Bottom of the lowest band, from local energies, in a hexagonal lattice with plane group p3

A particle in the infinite continuum has H = −∇² + V, where

V = 0.3 C₁ − 0.3 C₂
C₁ = sin 2x − sin 2y − sin(2x − 2y)
C₂ = cos(3x − y) + cos(2x − 3y) + cos(x + 2y)

The coordinates are the phases bᵢ·r of the cell's reciprocal basis, so ∇² = ∂x² + ∂x∂y + ∂y², with energies in units of ħ²b₁²/2m. Reciprocal vectors G = (h, j) have integer entries, and |G|² = h² + hj + j². Bound the least energy E₀, which is measured from V's mean.

Bounds are rounded outwards (lower ones down, upper ones up). Percentages come from the printed numbers.

Term by term V ≥ −(0.3×3 + 0.3×3) = −1.8, and subdividing the cell proves V ≥ v = −1.39. To improve on E₀ ≥ −1.39, write H = (∇ + ∇S)†·(∇ + ∇S) + ε, with S real and periodic. Here ε = V + ∇²S − |∇S|² is the local energy of exp(−S). The first term is nonnegative and annihilates exp(−S), so min ε ≤ E₀ ≤ max ε (Barta).

Build S from C₁ and C₂. Each symmetrized wave C below has −∇²C = tC, so its coefficient in ∇Cᵢ·∇Cⱼ is that in CᵢCⱼ times (tᵢ + tⱼ − t)/2.

wave | t | size at most
C₁ | 4 | 3
C₂ | 7 | 3
C₃ = sin x − sin y − sin(x − y) | 1 | 3
C₄ = sin(2x − y) − sin(x − 2y) − sin(x + y) | 3 | 3
C₅ = cos 2x + cos 2y + cos(2x − 2y) | 4 | 3
C₆ = sin 3x − sin 3y − sin(3x − 3y) | 9 | 3
C₇ = cos(4x − 2y) + cos(2x − 4y) + cos(2x + 2y) | 12 | 3
C₈ = sin(4x − 3y) − sin(3x + y) − sin(x − 4y) | 13 | 3
C₉ = cos 4x + cos 4y + cos(4x − 4y) | 16 | 3
C₁₀ = sin(5x − 3y) − sin(3x + 2y) − sin(2x − 5y) | 19 | 3
C₁₁ = sin(5x − y) − sin(4x − 5y) − sin(x + 4y) | 21 | 3
C₁₂ = cos(5x − 4y) + cos(4x + y) + cos(x − 5y) | 21 | 3
C₁₃ = cos(6x − 2y) + cos(4x − 6y) + cos(2x + 4y) | 28 | 3

C₁² = 3/2 − C₅ + C₇ − (1/2) C₉, so |∇C₁|² = 6 − 2 C₅ − 2 C₇ + 2 C₉
C₁C₂ = (1/2) C₃ − (1/2) C₄ − (1/2) C₆ + (1/2) C₈ − (1/2) C₁₀ + (1/2) C₁₁, so ∇C₁·∇C₂ = (5/2) C₃ − 2 C₄ − (1/2) C₆ − (1/2) C₈ + 2 C₁₀ − (5/2) C₁₁
C₂² = 3/2 + C₂ + C₁₂ + (1/2) C₁₃, so |∇C₂|² = 21/2 + (7/2) C₂ − (7/2) C₁₂ − (7/2) C₁₃

For S = s₁C₁ + s₂C₂, ε has mean −6 s₁² − 10.5 s₂², and its terms include C₁ times 0.3 − 4 s₁ and C₂ times −0.3 − 7 s₂ − 3.5 s₂².

The coefficients 0.075 and −3/70 would make ∇²S cancel V. Tuned for a term-by-term estimate, S = 0.075 C₁ − 0.044 C₂ gives
ε = −0.054078 + 0.001224 C₂ + 0.0165 C₃ − 0.0132 C₄ + 0.01125 C₅ − 0.0033 C₆ + 0.01125 C₇ − 0.0033 C₈ − 0.01125 C₉ + 0.0132 C₁₀ − 0.0165 C₁₁ + 0.006776 C₁₂ + 0.006776 C₁₃.
The waves add up to at most 0.34358 in size, so E₀ ≥ −0.3977.

Tuned for the true minimum, S = 0.067 C₁ − 0.043 C₂ gives
ε = −0.0463485 + 0.032 C₁ − 0.0054715 C₂ + 0.014405 C₃ − 0.011524 C₄ + 0.008978 C₅ − 0.002881 C₆ + 0.008978 C₇ − 0.002881 C₈ − 0.008978 C₉ + 0.011524 C₁₀ − 0.014405 C₁₁ + 0.0064715 C₁₂ + 0.0064715 C₁₃.
At (π, π/2), ε ≈ −0.1788, and subdivision proves −0.1871 ≤ ε ≤ 0.082 everywhere.

Since min ε is concave in S, it can be maximized numerically, and then proved by subdivision. The listed waves join S in order of their terms' sizes in the last ε above. The shortfall is measured from the upper end of −0.054425 ≤ E₀ ≤ −0.054424, which Ritz's method and a Schur complement give in 413 fully symmetric functions (the ground state is positive, so it has that symmetry).

waves in S | rounded coefficients of C₁, C₂ | E₀ ≥ | relative shortfall | time
C₁ and C₂ | 0.067, −0.043 | −0.1867 | 243% | 34 ms
+ C₃, C₁₁ | 0.074, −0.041 | −0.1480 | 172% | 36 ms
+ C₄, C₅, C₁₀ | 0.072, −0.042 | −0.1005 | 85% | 55 ms
+ C₆, C₇, C₈, C₉, C₁₂, C₁₃ | 0.075, −0.043 | −0.0675 | 24% | 0.1 s
+ 13 more from the previous row's ε | 0.075, −0.043 | −0.0630 | 16% | 0.2 s

Second-order perturbation theory gives −0.3²×(3/2)/4 − 0.3²×(3/2)/7 ≈ −0.053036, which is provably too high, by about 2.6% of |E₀|.

Scale V by λ, and compare the first row's bound and relative shortfall with those of the Schur complement on the 11 functions of least t, which lowers λV among the rest to a floor proved afresh for each λ. Barta's bounds use the unrounded coefficients.

λ | E₀ at most | floor of λV | rounded coefficients in S | Barta | Schur
0.25 | −0.003329599 | −0.347 | 0.019, −0.011 | −0.01228 (269%) | −0.003329623 (0.00072%)
1 | −0.054424 | −1.39 | 0.067, −0.043 | −0.1867 (243%) | −0.054455 (0.057%)
4 | −1.038 | −5.55 | 0.18, −0.14 | −2.01 (94%) | −1.114 (7.3%)
16 | −11.7 | −22.2 | 0.39, −0.33 | −13.6 (16%) | −17.2 (47%)

Barta's bound is the higher only at λ = 16.